Three proposed lower bounds for Be₂⁷⁺ at R = 0.28

In atomic units and in the continuum, h = −∇²/2 − 4/r₁ − 4/r₂, with the centres fixed 0.28 apart. E is its lowest level.
Test these claims.
(a) The 1s orbital of the first centre is that atom's exact ground state, so perturbing it to first order gives E ≥ −8 − 4·(1 − 2.12·e^(−2.24))/0.28.
(b) Each centre binds the electron by at most its own 1s energy, so E ≥ −8 − 8.
(c) exp(−4r₁ − 4r₂) has the local energy −16 − 16·cos θ, with θ the angle at the electron. Where r₁ = r₂ = 0.28, θ = 60°, and the electron is mostly closer, so E ≥ −16 − 8.

Final and intermediate bounds are rounded outwards (lower ones down, upper ones up) unless marked otherwise, with their coefficients and those of P rounded in the safe direction. The gap comes from the printed bounds.

1. A bound that holds. Put ξ = (r₁ + r₂)/0.28, η = (r₂ − r₁)/0.28, x = η² and ψ = (ξ + c)^σ·e^(−pξ)P(x), with σ = 2.24/(2p) − 1. Then hψ/ψ + 2p²/0.28² = (GP/P − f)/(2r₁r₂), where y = 1/(ξ + c),
f = σ[2pc + σ + 1 − 2(p(c² − 1) + cσ)y + (σ − 1)(c² − 1)y²] and GP = (1 − x)(p²P − 2P′ − 4xP″) + 4xP′.
By Barta's inequality, P > 0 and GP ≥ P·max f prove that h is at least −2p²/R², with R the distance between the centres. P comes from the power series, and a polynomial is nonnegative on [0, 1] if its coefficients' running sums are.
At p = 0.942, σ = 2.24/1.884 − 1 ≈ 0.18896, and c = 0.92 gives f ≤ 0.5522 − 0.0110y + 0.0236y² ≤ 0.5529 for 0 < y ≤ 1/1.92.
P = 1 + 0.167x has GP − 0.5529P = 0.000464 + 0.170491488x − 0.148189788x², with running sums 0.000464, 0.170955488, 0.0227657.
So E ≥ −2·0.942²/0.28² ≥ −22.637.

2. A trial state. Take e^(−0.87ξ)Y with Y = 1 + 0.2η². The volume element is (ξ² − η²)dξ dη. So for charges Z₁ and Z₂ and a decay rate w in ξ, ⟨h⟩ = 2⟨w²(ξ² − 1) + (1 − η²)Y′²/Y² − R(Z₁ + Z₂)ξ − R(Z₁ − Z₂)η⟩/(R²⟨ξ² − η²⟩), with separate averages over ξ and η. The weight e^(−1.74ξ) on ξ > 1 gives ⟨ξ⟩ = 137/87 and ⟨ξ²⟩ = 21269/7569. Also
Y² = 1 + 0.4η² + 0.04η⁴ and (1 − η²)Y′² = 0.16η² − 0.16η⁴.
The weight Y² has mean 428/375 on |η| < 1, and gives ⟨η²⟩ = 275/749 and ⟨(1 − η²)Y′²/Y²⟩ = 2/107. So
⟨h⟩ ≈ 2(0.87²·1.81001 + 0.0186916 − 2.24·1.57471)/(0.28²(2.81001 − 0.367156)), and ⟨h⟩ ≤ −22.333.

3. The claims.
(a) comes to −19.062 (rounded down), and is false: the trial state lies at least 3.271 below it. E is concave in the second charge, so its tangent is an upper bound.
(b) comes to −16, and is false: the trial state lies at least 6.333 below it. Each 1s energy uses the whole kinetic energy, and h has it only once.
(c) comes to −24. That's true, as E ≥ −22.637, but the argument fails. Barta's bound needs the least local energy anywhere, however unlikely the place. On the axis beyond either centre θ = 0, which gives −32.

Result: −22.637 ≤ E ≤ −22.333. The gap is 1.4% of the trial state's total binding, 22.333.